Ground-state bootstrap of a triangle of quartic oscillators with a tail

On the whole of ℝ⁴, with ħ = 1, H = ½(p_x² + p_y² + p_z² + p_w²) + V and
  V = (x² + y² + z² + w²) + (x⁴ + y⁴ + z⁴ + w⁴) + [(x − y)² + (x − z)² + (y − z)² + (z − w)²] − 0.1(x + y + z + w).
Bound the ground energy E₀ on both sides.

Bounds, including derived ones, are rounded outwards (lower ones down, upper ones up). Widths, growth factors and percentages come from the printed numbers, and keep two significant digits.

Expanded, V = x⁴ + y⁴ + z⁴ + w⁴ + 3x² − 2xy − 2xz + 3y² − 2yz + 4z² − 2zw + 2w² − 0.1x − 0.1y − 0.1z − 0.1w. The ground state is invariant under (x, y) → (y, x). The partial derivatives of V are
  V_x = 4x³ + 6x − 2y − 2z − 0.1
  V_y = 4y³ − 2x + 6y − 2z − 0.1
  V_z = 4z³ − 2x − 2y + 8z − 2w − 0.1
  V_w = 4w³ − 2z + 4w − 0.1
Stationarity, ⟨[H, O]⟩ = 0, gives
  O = xp_x: ⟨p_x²⟩ = 4⟨x⁴⟩ + 6⟨x²⟩ − 2⟨xy⟩ − 2⟨xz⟩ − 0.1⟨x⟩
  O = zp_z: ⟨p_z²⟩ = 4⟨z⁴⟩ − 2⟨xz⟩ − 2⟨yz⟩ + 8⟨z²⟩ − 2⟨zw⟩ − 0.1⟨z⟩
  O = wp_w: ⟨p_w²⟩ = 4⟨w⁴⟩ − 2⟨zw⟩ + 4⟨w²⟩ − 0.1⟨w⟩
  O = p_x: 4⟨x³⟩ + 6⟨x⟩ − 2⟨y⟩ − 2⟨z⟩ − 0.1 = 0
  O = p_z: 4⟨z³⟩ − 2⟨x⟩ − 2⟨y⟩ + 8⟨z⟩ − 2⟨w⟩ − 0.1 = 0
  O = xp_z − zp_x: −4⟨x³z⟩ + 4⟨xz³⟩ − 2⟨x²⟩ − 2⟨xy⟩ + 2⟨xz⟩ − 2⟨xw⟩ + 2⟨yz⟩ + 2⟨z²⟩ − 0.1⟨x⟩ + 0.1⟨z⟩ = 0
So E₀ = ⟨ε⟩, with ε = 3x⁴ + 3y⁴ + 3z⁴ + 3w⁴ + 6x² − 4xy − 4xz + 6y² − 4yz + 8z² − 4zw + 4w² − 0.15x − 0.15y − 0.15z − 0.15w.

Every state has ⟨O†O⟩ ≥ 0, and the ground state also has ⟨O†[H, O]⟩ ≥ 0, as O cannot lower its energy. For O = ∂_x + W, with a polynomial W, these are ⟨P⟩ ≥ 0 and ⟨N⟩ ≥ 0, where
  P = xV_x + W² − W_x, N = ½V_xx − 2WV_x + 0.5|∇W|², and likewise in the other variables.

From above:
  O = ∂_x + 3x + 0.1y + 0.04z + 0.07w: N₁ = −24x⁴ − 0.8x³y − 0.32x³z − 0.56x³w − 30x² + 10.8xy + 11.52xz − 0.84xw + 0.4y² + 0.56yz + 0.28yw + 0.16z² + 0.28zw + 0.6x + 0.02y + 0.008z + 0.014w + 7.50825
  O = ∂_y + 0.1x + 3y + 0.04z + 0.07w: N₂ = −0.8xy³ − 24y⁴ − 0.32y³z − 0.56y³w + 0.4x² + 10.8xy + 0.56xz + 0.28xw − 30y² + 11.52yz − 0.84yw + 0.16z² + 0.28zw + 0.02x + 0.6y + 0.008z + 0.014w + 7.50825
  O = ∂_z + 0.04x + 0.04y + 3.3z + 0.01w: N₃ = −0.32xz³ − 0.32yz³ − 26.4z⁴ − 0.08z³w + 0.16x² + 0.32xy + 12.56xz + 0.2xw + 0.16y² + 12.56yz + 0.2yw − 46.8z² + 13.04zw + 0.04w² + 0.008x + 0.008y + 0.66z + 0.002w + 9.44665
  O = ∂_w + 0.07x + 0.07y + 0.01z + 2.8w: N₄ = −0.56xw³ − 0.56yw³ − 0.08zw³ − 22.4w⁴ + 0.28xz − 0.56xw + 0.28yz − 0.56yw + 0.04z² + 11.12zw − 16.4w² + 0.014x + 0.014y + 0.002z + 0.56w + 5.92495
  −ε − 0.18N₁ − 0.18N₂ − 0.16N₃ − 0.2N₄ − 0.01V_x − 0.01V_y − 0.01V_z − 0.01V_w = 1.32x⁴ + 0.144x³y + 0.0576x³z + 0.1008x³w + 0.144xy³ + 0.0512xz³ + 0.112xw³ + 1.32y⁴ + 0.0576y³z + 0.1008y³w + 0.0512yz³ + 0.112yw³ + 1.224z⁴ + 0.0128z³w + 0.016zw³ + 1.48w⁴ − 0.04x³ − 0.04y³ − 0.04z³ − 0.04w³ − 0.6976x² + 0.0608xy − 0.24xz + 0.1808xw − 0.6976y² − 0.24yz + 0.1808yw − 0.5776z² − 0.4112zw − 0.7264w² + 0.01432x + 0.01432y + 0.02112z + 0.01264w − 5.395424
This is −5.92 plus a sum of squares, whose exact Gram matrix has size 15.
Hence E₀ ≤ 5.92.

Give weight 1 to x, y, z and w and weight 2 to each momentum. Both conditions, for all O up to a total weight, and stationarity, for products of two such O, form a semidefinite program in the moments. Its least and greatest ⟨H⟩ bound E₀, and its duals are checked exactly. The width between the bounds is relative to the zero-point energy, E₀ − min V ≈ 5.21.

constraints | free moments | lower | upper | width | seconds
⟨V⟩ with position moments only | 45 | −0.0100 | none | — | 0.04
weight 2, without ⟨O†[H, O]⟩ ≥ 0 | 39 | 4.89 | none | — | 0.07
weight 2 (19 operators) | 63 | 4.89 | 5.65 | 0.15 | 0.1
weight 3 (55 operators) | 235 | 5.19675 | 5.211 | 0.0027 | 6

Trial states give E₀ ≤ 5.293 (Hartree product) and E₀ ≤ 5.19746 (15 oscillator states a variable). The bootstrap's upper bound passes the first at weight 3.

With constraints left out at weight 3, each bound's distance from the opposite end of the best interval, [5.19675, 5.19746], grows by the factor in brackets:

restriction | lower | upper
momenta appear in no product | 5.1938 (×5.2) | 5.52 (×23)
no O above weight 2 mixes variables | 5.1955 (×2.8) | 5.215 (×1.3)
⟨O†O⟩ only without momenta | 3.30 (×2700) | 5.54 (×24)
⟨O†[H, O]⟩ ≥ 0 only to weight 2, stationarity kept | 4.89 (×430) | 5.65 (×32)
no O of weight 3 acts on z | 5.135 (×88) | 5.282 (×6.0)

The same constraints bound other means. The further columns are uncertified.

mean of | certified at weight 3 | a loose optimum at weight 2, without ⟨O†[H, O]⟩ ≥ 0 | Hartree product state
x | [0.0233, 0.0257] | 0.022 | 0.025
z | [0.0236, 0.0258] | 0.023 | 0.025
w | [0.0222, 0.0254] | 0.021 | 0.024
x² | [0.1850, 0.1867] | 0.21 | 0.18
z² | [0.1703, 0.1716] | 0.19 | 0.16
w² | [0.2033, 0.2060] | 0.24 | 0.20
xy | [0.0285, 0.0298] | 0.041 | 0.00062
zw | [0.0251, 0.0265] | 0.036 | 0.00061
yw | [0.0059, 0.0074] | 0.011 | 0.00060

The covariance of x and y is in [0.0278, 0.0293], so they are correlated. A Gaussian with variances 0.18, 0.18, 0.16 and 0.2, centred at (0.02, 0.02, 0.02, 0.02), gives E₀ ≤ 5.302, above the best upper bound by 2.0% of the zero-point energy. The harmonic approximation min V + ½Σω, with min V ≈ −0.0100 and ω ≈ 1.42, 2.01, 2.83, 3.17, gives 4.705, which is provably too low.